Certified correlations of the spin-(1, ½) XXZ chain with single-ion anisotropy

Each cell n ∈ ℤ has spins aₙ and bₙ of lengths 1 and ½ (ħ = 1), and

H = Σₙ [aˣₙbˣₙ + aʸₙbʸₙ + bˣₙaˣₙ₊₁ + bʸₙaʸₙ₊₁ + 0.5 (aᶻₙbᶻₙ + bᶻₙaᶻₙ₊₁) − (aᶻₙ)²].

Bound the mean of O = aᶻₙbᶻₙ, averaged over n, in every ground state, and then other correlations.

Bounds, including those on probabilities, are rounded outwards (lower ones down, upper ones up). Widths and probabilities come from the printed bounds.

The spectrum of O runs from −0.5 to 0.5. A matrix-product state of bond dimension χ = 32 has energy at most U = −1.9693 per cell. A ground state of H is a trial state for H + tΣₙO, so if that operator's energy is at least L(t), then t⟨O⟩ ≥ L(t) − U.

For t = 0.5, that operator is the sum of the translates of

K = 0.2 (aˣ₁bˣ₁ + aʸ₁bʸ₁) + 0.8 (aˣ₂bˣ₂ + aʸ₂bʸ₂) + 0.8 (bˣ₁aˣ₂ + bʸ₁aʸ₂) + 0.2 (bˣ₂aˣ₃ + bʸ₂aʸ₃) + 0.9 aᶻ₁bᶻ₁ + 0.1 aᶻ₂bᶻ₂ + 0.5 bᶻ₂aᶻ₃ + 0.2 (aᶻ₁)² − 1.3 (aᶻ₂)² + 0.1 (aᶻ₃)².

The lowest sectors of K begin at −2.132 for total Sᶻ = 0, −2.122 for ±1 and −2.154 for ±2. So ⟨O⟩ ≥ (−2.154 + 1.9693)/0.5 ≥ −0.370.

For t = −0.25, take

K = 0.22 (aˣ₁bˣ₁ + aʸ₁bʸ₁) + 0.78 (aˣ₂bˣ₂ + aʸ₂bʸ₂) + 0.78 (bˣ₁aˣ₂ + bʸ₁aʸ₂) + 0.22 (bˣ₂aˣ₃ + bʸ₂aʸ₃) + 0.36 aᶻ₁bᶻ₁ − 0.11 aᶻ₂bᶻ₂ − 0.04 bᶻ₁aᶻ₂ + 0.54 bᶻ₂aᶻ₃ + 0.02 (aᶻ₁)² − 1.06 (aᶻ₂)² + 0.04 (aᶻ₃)².

The lowest sectors of K begin at −1.9099 for total Sᶻ = 0, −1.907 for ±1 and −1.9105 for ±2. So ⟨O⟩ ≤ (−1.911 + 1.9693)/(−0.25) ≤ −0.233.

Averaged over translations, any state's density matrix on the consecutive sites a₁, b₁, a₂, b₂, a₃, b₃, a₄ (written a₁…a₄) has equal marginals on its first and last five spins. Minimizing the energy over all such matrices, at round values of t picked with hindsight from the optimization below, gives:

t | L(t) | ⟨O⟩
−0.2 | −1.9118 | ≤ −0.287
−0.1 | −1.9406 | ≤ −0.287
−0.05 | −1.9555 | ≤ −0.276
0.1 | −2.0024 | ≥ −0.331
0.2 | −2.0353 | ≥ −0.330
0.5 | −2.141 | ≥ −0.344

With t optimized for each side, and shown rounded, the interval closes as follows. Each row rests on separate certificates, which are not printed. Widths are fractions of the operator's spectral range.

best cluster tried of each length, by L(0) | L(0) | best t (lower, upper) | ⟨O⟩ | width | time
a₁b₁a₂ | −2.055 | 1.99, −0.734 | −0.428 to −0.172 | 26% | 0.05 s
a₁…b₂ | −2.005 | 0.86, −0.59 | −0.384 to −0.176 | 21% | 0.07 s
a₁…a₃ | −1.9785 | 0.40, −0.32 | −0.354 to −0.253 | 10% | 0.1 s
a₁…b₃ | −1.9753 | 0.31, −0.27 | −0.345 to −0.262 | 8.3% | 0.2 s
a₁…a₄ | −1.9708 | 0.147, −0.1377 | −0.329 to −0.289 | 4.0% | 3 s

Without any U, a₁…a₄ allows −0.5 to 0.5; with U = −1.618 (χ = 1), −0.497 to 0.202; with U = −1.9647 (χ = 2), −0.349 to −0.266.

The same method bounds other means. The last two columns, from the density matrix that gives L(0) and from the trial state, are uncertified.

operator | spectral range | proved on a₁…a₄ | width | at L(0) | trial state
aˣₙbˣₙ + aʸₙbʸₙ | 1.414 | −0.437 to −0.386 | 3.6% | −0.412 | −0.409
aᶻₙbᶻₙ | 1 | −0.329 to −0.289 | 4.0% | −0.309 | −0.312
(aᶻₙ)² | 1 | 0.820 to 0.853 | 3.3% | 0.837 | 0.839
aᶻₙaᶻₙ₊₁ | 2 | 0.508 to 0.605 | 4.9% | 0.558 | 0.562
aˣₙaˣₙ₊₁ + aʸₙaʸₙ₊₁ | 2.828 | 0.227 to 0.308 | 2.9% | 0.267 | 0.250
bᶻₙbᶻₙ₊₁ | 0.5 | 0.073 to 0.101 | 5.6% | 0.088 | 0.089
bˣₙbˣₙ₊₁ + bʸₙbʸₙ₊₁ | 1 | 0.077 to 0.106 | 2.9% | 0.091 | 0.086
aᶻₙbᶻₙ₊₁ | 1 | −0.226 to −0.164 | 6.2% | −0.195 | −0.198
aˣₙbˣₙ₊₁ + aʸₙbʸₙ₊₁ | 1.414 | −0.138 to −0.063 | 5.3% | −0.101 | −0.080

These averages over n have consequences. The spin aₙ has z component 0 with mean probability 14.7 to 18.0%.